The C8–C1 π bond order in triplet cyclooctatetraene from density matrices under an energy cap

Cyclooctatetraene, C₈H₈, is the planar ring CH–CH–CH–CH–CH–CH–CH–CH, numbered 1 to 8 in that order. The ring atoms lie on a circle in the yz plane, with z pointing from its centre to C1 and numbers increasing from +z towards +y, and outside bonds are radial. Its bonds, and their symmetric copies, are C1–C2 = 1.41 and C–H = 1.09 Å. Ĥ is the Coulomb Hamiltonian of 8 π electrons (48 more are frozen) in 8 orbitals: π₁² π₂² π₃² π₄¹ π₅¹ of Hartree–Fock (ROHF) in cc-pVDZ, and the 3 virtual π combinations closest to the STO-3G space. Its rounded integrals define a finite-basis problem, not the continuum one. Energies are in mEh, with totals counted from E(ROHF) = −307.506 Eh. The spin-averaged Fock levels are π₁ −481, π₂ −394, π₃ −394, π₄ −114, π₅ −114, π₆ 315, π₇ 315 and π₈ 462. Percentages are uncertified weights of vectors in excitations i → a of the ROHF determinant (only the largest are listed).

ψ is the lowest of 600 ³B₃g states (in D₂h), and A is the C8–C1 π bond order, ½(u†v + v†u) summed over spin, for their atomic p_x orbitals u and v, averaged over its D₂h images. Operators are projected on these states. Atomic orbitals are the valence STO-3G functions, projected on the active orbitals and Löwdin-orthogonalized. Enclose ⟨A⟩ in ψ by semidefinite programs over the 319 elements of the spin-averaged one- and two-electron density matrices, given the electron number N, the spin S and an upper bound U on the energy. Only the mean of S² is imposed, which is weaker than working in the state of largest S_z. Bounds are rounded outwards. Widths are taken from the printed bounds; other table entries, intermediate steps and diagnostics use unrounded values.

The one-electron matrix of A has the rounded eigenvalues −0.177 (×2), 0 (×4), 0.177 (×2). Filling the unrounded ones from either end with 5 up spins and 3 down spins gives A₋ = −0.71 ≤ A ≤ A₊ = 0.71. Shell by shell, ROHF gives 2×0.1250 (π₁) + 2×0.1768 (π₃) ≈ 0.604. Every state has ⟨O†O⟩ ≥ 0 for O ~ aa (D), a†a† (Q) and a†a (G), and ⟨O†O + OO†⟩ ≥ 0 for aaa (T1) and a†aa (T2). For O ~ a†a that keep its spin and spatial symmetry, the eigenstate ψ also obeys 5 Brillouin equations ⟨[Ĥ, O]⟩ = 0 (B) and, being the lowest, stability, ⟨[O†, [Ĥ, O]]⟩ ≥ 0 (St). So ⟨A⟩ lies between the extremes of A over all density matrices that pass these tests and have ⟨Ĥ⟩ ≤ U; no gap is needed. With U = −92.33, from full CI, verified dual solutions give these intervals, whose widths are in units of 0.0403, the distance from ROHF's 0.6036 to the uncertified true 0.5633:
conditions | largest block | seconds | energy ≥ | ⟨A⟩ | width
D and occupations ≤ 2 | 13 | 0.18 | −2187 | [−0.71, 0.71] | 35
DQ | 13 | 0.16 | −1116 | [−0.29, 0.71] | 25
DQG | 18 | 0.36 | −130 | [0.42, 0.66] | 6.0
DQG + B | 18 | 0.40 | −130 | [0.44, 0.63] | 4.7
DQG + T1 + T2 | 132 | 6.4 | −105 | [0.48, 0.63] | 3.7
DQG + T1 + T2 + B | 132 | 7.3 | −105 | [0.50, 0.61] | 2.7

B removes 21% of the DQG width. It cannot raise the energy bound, since the relaxed set is closed under orbital rotations. T1 and T2 take the distance from that bound to U from 37.67 to 12.67, for which a square-root law predicts a width of 0.24×√(12.67/37.67) ≈ 0.14; it is 0.15. Keeping occupations between 0 and 2, DQG + B gives [0.42, 0.64] without D, [0.42, 0.64] without Q and [−0.29, 0.70] without G.

On states of this N and S, with the squares O†O sorted by O's spin, the DQG certificates read, with rounded multipliers, A − 0.42 ⪰ 0.00206(U − Ĥ) + squares, whose mean in ψ includes 38% from singlet G, 30% from triplet G and 18% from singlet D; and 0.66 − A ⪰ 0.000964(U − Ĥ) + squares, whose mean in ψ includes 41% from triplet G, 35% from singlet G and 14% from singlet D. DQG's extreme one-electron density matrices (uncertified) differ most in:
element | of A | at the minimum | in ψ | at the maximum
π₁–π₅ | 0.088 | −0.250 | 0.000 | 0.254
π₅–π₈ | 0.088 | −0.174 | 0.000 | 0.195
π₃ | 0.177 | 1.759 | 1.913 | 1.967
π₇ | −0.177 | 0.180 | 0.078 | 0.031
The minimum has |⟨[Ĥ, O]⟩| = 100 for the rotation of π₅ into π₈, and a violated doublet T2 condition, led by a†(π₄) a(π₅) a(π₃). The maximum has |⟨[Ĥ, O]⟩| = 120 for the rotation of π₅ into π₈, and a violated doublet T2 condition, led by a†(π₄) a(π₅) a(π₂).

Looser caps give these intervals, beside the extremes over genuine states under the same cap:
cap U | all ³B₃g states (uncertified) | DQG | DQG + B | DQG + B + St
none | – | [−0.71, 0.71] | [−0.69, 0.70] | [−0.08, 0.69]
0 (ROHF) | [0.32, 0.69] | [0.27, 0.70] | [0.31, 0.67] | [0.31, 0.67]
−85.2 (CISD) | [0.50, 0.61] | [0.40, 0.66] | [0.43, 0.64] | [0.43, 0.64]
−92.33 (full CI) | [0.5614, 0.5653] | [0.42, 0.66] | [0.44, 0.63] | [0.44, 0.63]

With no cap, B and St leave 54% of DQG's interval, and B alone 98%.